Ground state of a quantum graph with three independent loops and seven Dirichlet ends

The wires are AB, BC, BL, CD, DE, DI, EF, EH, FG, GJ, HI, HK, IL, JM, KM, CO, FO, GO, JO, KO, LO, MO of length 1. On each, the Hamiltonian is −d²/dx². At an end marked O, ψ = 0. At the vertices A to M, ψ is continuous and its outgoing slopes add up to zero. Bound the lowest level λ₁.

Bounds are rounded outwards (lower ones down, upper ones up), and the tabulated energies are rounded up. Gaps come from the printed bounds.

The total length is 22, and cutting AB would isolate a part from O, so rearrangement onto an interval with one free end gives λ₁ ≥ π²/1936 ≥ 0.00509.

The torsion function w solves −w″ = 1. Its vertex values, named after the vertices, obey Σ(own − neighbour's)/ℓ = Σℓ/2, summed over a vertex's wires, of lengths ℓ:

2A − 2B = 1
−2A + 6B − 2C − 2L = 3
−2B + 6C − 2D = 3
−2C + 6D − 2E − 2I = 3
−2D + 6E − 2F − 2H = 3
−2E + 6F − 2G = 3
−2F + 6G − 2J = 3
−2E + 6H − 2I − 2K = 3
−2D − 2H + 6I − 2L = 3
−2G + 6J − 2M = 3
−2H + 6K − 2M = 3
−2B − 2I + 6L = 3
−2J − 2K + 6M = 3

So (A, B, C, D, E, F, G, H, I, J, K, L, M) = (31, 28, 22, 29, 27, 16, 12, 27, 29, 11, 16, 22, 12)/6.

wire | ℓ | w, with x from the first end | maximum | ∫w | ∫w²
AB | 1 | 31/6 − x²/2 | 31/6 at A | 5 | 25.022
BC | 1 | 14/3 − x/2 − x²/2 | 14/3 at B | 17/4 | 18.147
BL | 1 | 14/3 − x/2 − x²/2 | 14/3 at B | 17/4 | 18.147
CD | 1 | 11/3 + 5x/3 − x²/2 | 29/6 at D | 13/3 | 18.893
DE | 1 | 29/6 + x/6 − x²/2 | 4.847 at x = 1/6 | 19/4 | 22.573
DI | 1 | 29/6 + x/2 − x²/2 | 119/24 at x = 1/2 | 59/12 | 24.175
EF | 1 | 9/2 − 4x/3 − x²/2 | 9/2 at E | 11/3 | 13.726
EH | 1 | 9/2 + x/2 − x²/2 | 37/8 at x = 1/2 | 55/12 | 21.008
FG | 1 | 8/3 − x/6 − x²/2 | 8/3 at F | 29/12 | 5.879
GJ | 1 | 2 + x/3 − x²/2 | 37/18 at x = 1/3 | 2 | 4.004
HI | 1 | 9/2 + 5x/6 − x²/2 | 4.847 at x = 5/6 | 19/4 | 22.573
HK | 1 | 9/2 − 4x/3 − x²/2 | 9/2 at H | 11/3 | 13.726
IL | 1 | 29/6 − 2x/3 − x²/2 | 29/6 at I | 13/3 | 18.893
JM | 1 | 11/6 + 2x/3 − x²/2 | 37/18 at x = 2/3 | 2 | 4.004
KM | 1 | 8/3 − x/6 − x²/2 | 8/3 at K | 29/12 | 5.879
CO | 1 | 11/3 − 19x/6 − x²/2 | 11/3 at C | 23/12 | 4.795
FO | 1 | 8/3 − 13x/6 − x²/2 | 8/3 at F | 17/12 | 2.601
GO | 1 | 2 − 3x/2 − x²/2 | 2 at G | 13/12 | 1.508
JO | 1 | 11/6 − 4x/3 − x²/2 | 11/6 at J | 1 | 1.281
KO | 1 | 8/3 − 13x/6 − x²/2 | 8/3 at K | 17/12 | 2.601
LO | 1 | 11/3 − 19x/6 − x²/2 | 11/3 at L | 23/12 | 4.795
MO | 1 | 2 − 3x/2 − x²/2 | 2 at M | 13/12 | 1.508

For a positive function, the least value of −w″/w is a lower bound (Barta), so λ₁ ≥ 1/max w ≥ 0.1935. As a trial state, w gives λ₁ ≤ ∫w/∫w² ≈ 67.17/255.7, at most 0.2627.

Grounding one more vertex (ψ = 0 there) gives a lowest level of at most λ₂. The new torsion function peaks at 4.182 for A, 3.702 for B, 3.531 for C, 3.248 for D, 3.996 for E, 4.788 for F, 5.037 for G, 3.996 for H, 3.248 for I, 117/23 for J, 4.788 for K, 3.531 for L and 5.037 for M. With D grounded it has A = 2413/743, B = 4083/1486, C = 1052/743, E = 2739/1486, F = 2433/1486, G = 2331/1486, H = 3555/1486, I = 1479/743, J = 2331/1486, K = 2739/1486, L = 1545/743, M = 2433/1486 and peaks at A, so Barta gives λ₂ ≥ 0.307.

With more digits, the energy of w is 67.167/255.74 ≈ 0.26264, and its variance is 22/255.74 − 0.26264² ≈ 0.01705. Temple's bound is 0.26264 − 0.01705/(0.307 − 0.26264), which leaves nothing. Each further step solves −v″ = w and replaces w by v. The table gives its energy and variance, and Temple's bound both with λ₂ ≥ 0.307 and with λ₂ ≥ 0.607, which an exact count of levels proves.

step | upper | variance | lower, with 0.307 | with 0.607 | smaller gap/upper | time so far
1 | 0.2627 | 0.01705 | no bound | 0.2131 | 19% | <1 ms
2 | 0.250195 | 0.00067615 | 0.2382 | 0.2482 | 0.80% | 3 ms
3 | 0.24907 | 7.03×10⁻⁵ | 0.24785 | 0.24887 | 0.080% | 6 ms
4 | 0.2489323 | 9.2×10⁻⁶ | 0.248773 | 0.248906 | 0.011% | 10 ms